An exciton in an anisotropic sheet

The reduced masses along x and y are 1 and 2. In effective atomic units H = ½p_x² + 0.25p_y² − 1/r. Enclose E, the second level with odd parity under x → −x and even parity under y → −y, in the 2D continuum.

Bounds are rounded outwards (lower ones down, upper ones up). Gaps and percentages come from the printed numbers.

Lowering every inverse mass to 0.5 leaves a Coulomb level with n = 5/2, so E ≥ −1/(2·0.5·2.5²) ≥ −0.16000.

To prove E ≥ ε, show that H − ε has at most one negative eigenvalue. For a share t of the kinetic energy, write H − ε = [t(p² + λ²)/2 − 1/r] + W. The bracket is diagonal in the Sturmians, which are Coulomb functions with the common exponent λ and ⟨1/r⟩ = 1. Its entries are tλn − 1, with n = radial nodes + |m| + ½, so only the first few are negative. W is a sum of squares ‖Xψ‖². Projecting each Xψ on a few Sturmians can only lower it, and leaves a finite matrix (Bazley–Fox).

Take t = 0.5, λ = 0.63 and ε = −0.09923, so that W = 0.25p_x² + 0.000005. Drop the last term, which is positive. Let c₁ to c₉ be ψ's coefficients on (n, abs(m)) = (3/2, 1), (5/2, 1), (7/2, 1), (7/2, 3), (9/2, 1), (9/2, 3), (11/2, 1), (11/2, 3), (11/2, 5). The bracket is nonnegative on all others, and on these it gives
  −0.5275c₁² − 0.2125c₂² + 0.1025c₃² + 0.1025c₄² + 0.4175c₅² + 0.4175c₆² + 0.7325c₇² + 0.7325c₈² + 0.7325c₉².
Projected on n ≤ 9/2, the term in p_x² adds
  0.17550(c₁ + (25√3/78)c₂ − (7√6/312)c₃ − 0.49664c₄ − (3√10/104)c₅ − (3√70/104)c₆ − (√15/78)c₇ − (√70/78)c₈)²
  + 0.22716(c₂ + (9√2/20)c₃ + (√30/100)c₄ − (3√30/100)c₅ − 0.43474c₆ − (√5/25)c₇ − (√210/75)c₈)²
  + 0.26578(c₃ + (√15/45)c₄ + (7√15/45)c₅ + (√105/135)c₆ − (2√10/45)c₇ − 0.30361c₈)²
  + 0.21438(c₄ + (3√7/49)c₆ − (2√7/49)c₈ − (6√35/49)c₉)²
  + 0.27563(c₅ + (√7/21)c₆ + (√6/3)c₇ + (2√7/21)c₈)²
  + 0.11250(c₆ + (1/2)c₈ + (√5/10)c₉)²
  + 0.078750(c₇)²
  + 0.078750(c₈)²
  + 0.078750(c₉)².
The sum has the diagonal −0.352, 0.0687, 0.461, 0.363, 0.797, 0.595, 1.00, 0.894, 0.929. Eliminating c₉ down to c₁ gives the pivots 0.929, 0.893, 0.997, 0.587, 0.749, 0.331, 0.410, −0.0053, 0.905. With only one negative pivot, E ≥ −0.09923.

Now every square is projected on n ≤ N + 1 and abs(m) ≤ max abs(m) + 1. The upper bound is Rayleigh–Ritz's on n ≤ N, with its own λ, and both are checked in interval arithmetic.
N | max abs(m) | functions | λ | t | lower | upper | gap/binding | seconds, given λ
5/2 | 2 | 2 | 0.6 | 0.49 | −0.0988 | −0.0913 | 0.078 | 0.02
7/2 | 3 | 4 | 0.6 | 0.49 | −0.0975 | −0.0925 | 0.052 | 0.02
11/2 | 5 | 9 | 0.6 | 0.49 | −0.09596 | −0.09523 | 0.0076 | 0.02
15/2 | 7 | 16 | 0.8 | 0.29 | −0.09566 | −0.095496 | 0.0017 | 0.03
21/2 | 10 | 30 | 1 | 0.19 | −0.095560 | −0.0955401 | 2.1e-4 | 0.02
29/2 | 11 | 54 | 1.2 | 0.13 | −0.0955468 | −0.09554357 | 3.4e-5 | 0.03
41/2 | 13 | 98 | 1.5 | 0.084 | −0.09554432 | −0.09554390 | 4.4e-6 | 0.03
57/2 | 16 | 168 | 2 | 0.047 | −0.095544025 | −0.095543943 | 8.6e-7 | 0.04
The binding energy obeys 0.095543943 ≤ −E ≤ 0.095544025, and relative gaps use its lower end. The earlier lower bounds fall short of the best upper one by 67% (heaviest mass) and 3.9% (the worked projection).

At N = 29/2 and ε = −0.0955468, W = 0.435p_x² + 0.185p_y² + 0.0019468. Without the term in p_x², the bound is −0.45; without p_y², the bound is −0.143.

Keeping only the lowest angular momenta, at N = 29/2 and the same λ, with t searched afresh:
max abs(m) | its weight in ψ at N = 57/2 (uncertified) | lower | upper
1 | 0.9703 | −0.110 | −0.0914
3 | 0.0283 | −0.09594 | −0.09524
5 | 0.0013 | −0.095559 | −0.095530
7 | 4.2e-5 | −0.0955471 | −0.09554312
9 | 1.2e-6 | −0.0955468 | −0.09554355

The best Ritz function's moments (uncertified) are ⟨1/r⟩ ≈ 0.191, ⟨x²⟩ ≈ 49.3, ⟨y²⟩ ≈ 15.6, ⟨p_x²⟩ ≈ 0.140 and ⟨p_y²⟩ ≈ 0.102.

Other levels, bounded the same way:
sector | level | lower | upper | level − E ≥ | ≤
even in x, even in y | 1 | −2.79604 | −2.79515 | −2.70050 | −2.69960
even in x, odd in y | 1 | −0.368126 | −0.368122 | −0.272583 | −0.272577
odd in x, odd in y | 1 | −0.110602 | −0.110597 | −0.015059 | −0.015052
odd in x, even in y | 1 | −0.260504 | −0.260501 | −0.164961 | −0.164956

Varying the mass along y:
mass along y | binding at least | at most
0.6 | 0.070364 | 0.070369
1.4 | 0.087073 | 0.087082
2 | 0.095543 | 0.095545
2.8 | 0.104801 | 0.104808